16 spin-polarized fermions on Haldane's sphere at 2l = 29 with dipolar repulsion

N = 16 spin-polarized fermions share the 30 orbitals of one Landau level on a sphere, a finite shell with l = 29/2. That is one flux quantum below the value 2l = 2 N − 2 of the composite-fermion liquid ν = 1/2 state. With n_m the number of pairs of angular momentum 2l − m (m odd), and Haldane's pseudopotentials V_m as coefficients,
H = 2.4071 n₁ + 0.3172 n₃ + 0.1466 n₅ + 0.0914 n₇ + 0.0657 n₉ + 0.0513 n₁₁ + 0.0423 n₁₃ + 0.0364 n₁₅ + 0.0322 n₁₇ + 0.0293 n₁₉ + 0.0272 n₂₁ + 0.0257 n₂₃ + 0.0247 n₂₅ + 0.0241 n₂₇ + 0.0238 n₂₉.
These are the rounded values for 10/r³ in the n = 0 Landau level, with r the chord in magnetic lengths ℓ and radius √(29/2). There is no neutralizing background. Bound the ground-state energy E.

Bounds are rounded outwards (lower ones down, upper ones up), and the certificate's constant down. Gaps come from the printed numbers, and the shares of the excess are rounded to sum to 100%.

The 15 numbers n_m ≥ 0 sum to 120. Spread evenly over the pair states they give 48.26, the mean energy of all 1.4×10⁸ states. The occupations 011110000001111111100000011110 of the L_z orbitals give E ≤ 37.55. An unrestricted determinant (0.3 s) gives E ≤ 36.13. Gaps to the best upper bound are given as shares of the 12.13 gained below that mean.

Minimizing ⟨H⟩ over mean n_m, under conditions that every state obeys, bounds E from below. The rank-k density multipole has the square G_k = 16 + 2 Σ R_k(m) n_m ≥ 0, where the 6j symbol in R_k(m) = 30(−1)^m{29/2 29/2 29−m; 29/2 29/2 k} makes it a polynomial in x = (29 − m)(30 − m)/449.5 − 1: R₁ = x, R₂ = (2697 x² + 6 x − 899)/1792. The 14 holes form h_m = n_m − (1/15) w_m ≥ 0 pairs in a channel of w_m states, so n₁ ≥ 19/5, n₃ ≥ 53/15, n₅ ≥ 49/15 and so on.
With G₁ alone, the minimum 7.87 has n₉ ≈ 119.28 and n₁₁ = 28/39, where R₁ ≈ −0.066, −0.239 and G₁ = 0. Dually, with rounded multipliers, every V_m ≥ 0.0711 + 0.0830 R₁, and Σ R_k n_m ≥ −8, so E ≥ 120·0.0711 − 8·0.0830 ≥ 7.86.
With G₁ and G₂ alone, the minimum 11.51 has n₅ ≈ 45.23, n₇ ≈ 45.87 and n₂₉ ≈ 28.91, where R₂ ≈ −0.332, −0.477, 1.000 and G₁ = G₂ = 0. Dually, again with rounded multipliers, every V_m ≥ 0.1155 + 0.1933 R₁ + 0.1015 R₂, so E ≥ 120·0.1155 − 8·0.2948 ≥ 11.50.
With G₁, …, G₃ alone, the minimum 15.69 has n₃ ≈ 26.37, n₅ ≈ 37.22, n₁₅ ≈ 12.91 and n₁₇ ≈ 43.49, where R₃ ≈ −0.400, −0.415, 0.425, 0.288 and G₁ = G₂ = G₃ = 0.
With G₁, …, G₄ alone, the minimum 17.10 has n₃ ≈ 40.71, n₅ ≈ 9.86, n₁₁ ≈ 4.27, n₁₃ ≈ 52.90 and n₂₉ ≈ 12.26, where R₄ ≈ −0.391, −0.006, 0.185, −0.096, 1.000 and G₁ = G₂ = G₃ = G₄ = 0.
Each row gives the bound, and the multipole that its minimum violates most, both from unrounded n_m.
conditions | E ≥ | gap | worst multipole | time
G_k, k ≤ 1 | 7.87 | 233% | G₂ = −103 | <1 ms
G_k, k ≤ 2 | 11.51 | 203% | G₃ = −97 | 1 ms
G_k, k ≤ 3 | 15.69 | 169% | G₄ = −51 | 1 ms
G_k, k ≤ 4 | 17.10 | 157% | G₁₁ = −53 | 2 ms
G_k, k ≤ 5 | 20.55 | 128% | G₁₃ = −19 | 3 ms
G_k, k ≤ 6 | 20.64 | 128% | G₁₃ = −17 | 3 ms
G_k, k ≤ 8 | 20.64 | 128% | G₁₃ = −17 | 4 ms
G_k, k ≤ 10 | 20.71 | 127% | G₁₃ = −23 | 6 ms
G_k, k ≤ 12 | 21.52 | 120% | G₁₃ = −22 | 7 ms
G_k, k ≤ 16 | 23.69 | 103% | all ≥ 0 | 10 ms
all G_k, holes | 23.94 | 100% | all ≥ 0 | 30 ms

A rounded certificate for the full linear program subtracts
0.229 G₁ + 0.212 G₂ + 0.138 G₃ + 0.062 G₄ + 0.016 G₅ + 0.002 G₁₁ + 0.002 G₁₂ + 0.002 G₁₃ + 0.001 G₂₃ + 1.603 h₁ + 0.007 h₇ + 0.003 h₂₇ + 0.008 h₂₉
from H, leaving the constant −4.51007 and pair energies ≥ 0.23626. So E ≥ 120·0.23626 − 4.51007 ≥ 23.84. The best trial state's excess of 12.29 over that sits, by unrounded values, in h₁ (83%), G₃ (5%), G₂ (4%) and G₄ (3%), with the other 5% in smaller terms. The unrounded certificate, which isn't printed, proves the stronger 23.94.

For cubic O, O†O + OO† has no three-body part, so it constrains the n_m too. Its positivity for O = a†a†a† (T1: 39 blocks up to 5×5, 90 ms) gives 27.30 (gap 73%). Adding O = a†a†a (T2: 43 blocks up to 15×15, 0.2 s) gives 30.22 (gap 49%). In all, 30.22 ≤ E ≤ 36.13, with the lower bound from the run with T2, whose own certificate isn't printed.

The mean n_m for m ≤ 19 at each optimum, and the structure factor from all the unrounded n_m (uncertified):
m | x | spread evenly | linear program | + T1, T2 | best trial
1 | 0.81 | 15.72 | 3.80 | 7.18 | 10.14
3 | 0.56 | 14.62 | 30.90 | 23.01 | 18.44
5 | 0.33 | 13.52 | 11.57 | 13.78 | 14.68
7 | 0.13 | 12.41 | 3.00 | 8.97 | 10.31
9 | −0.07 | 11.31 | 11.19 | 10.48 | 10.75
11 | −0.24 | 10.21 | 15.50 | 12.53 | 11.75
13 | −0.39 | 9.10 | 15.60 | 10.82 | 10.67
15 | −0.53 | 8.00 | 6.16 | 8.66 | 8.36
17 | −0.65 | 6.90 | 1.80 | 6.35 | 6.38
19 | −0.76 | 5.79 | 4.91 | 5.17 | 5.33
G_k/16 for k = 1, …, 12, linear program: 0, 0, 0, 0, 0, 1.67, 2.98, 0.67, 0.83, 0.36, 0, 0.
+ T1, T2: 0.00, 0.05, 0.12, 0.24, 0.44, 1.47, 1.48, 0.93, 0.65, 0.47, 0.33, 0.23.
Best trial: 0.06, 0.16, 0.28, 0.41, 0.51, 1.10, 1.08, 0.64, 0.60, 0.54, 0.47, 0.40.

Adding ⟨H⟩ ≤ 36.14 (just above the upper bound) and extremizing each quantity proves that every ground state has 7.17 ≤ ⟨n₁⟩ ≤ 10.54, 13.07 ≤ ⟨n₃⟩ ≤ 23.95, 3.56 ≤ ⟨G₆⟩ ≤ 34.82 and G₁ ≤ 9.10. As L(L + 1) = 224.75 G₁, its angular momentum is L ≤ 44, out of a possible 112.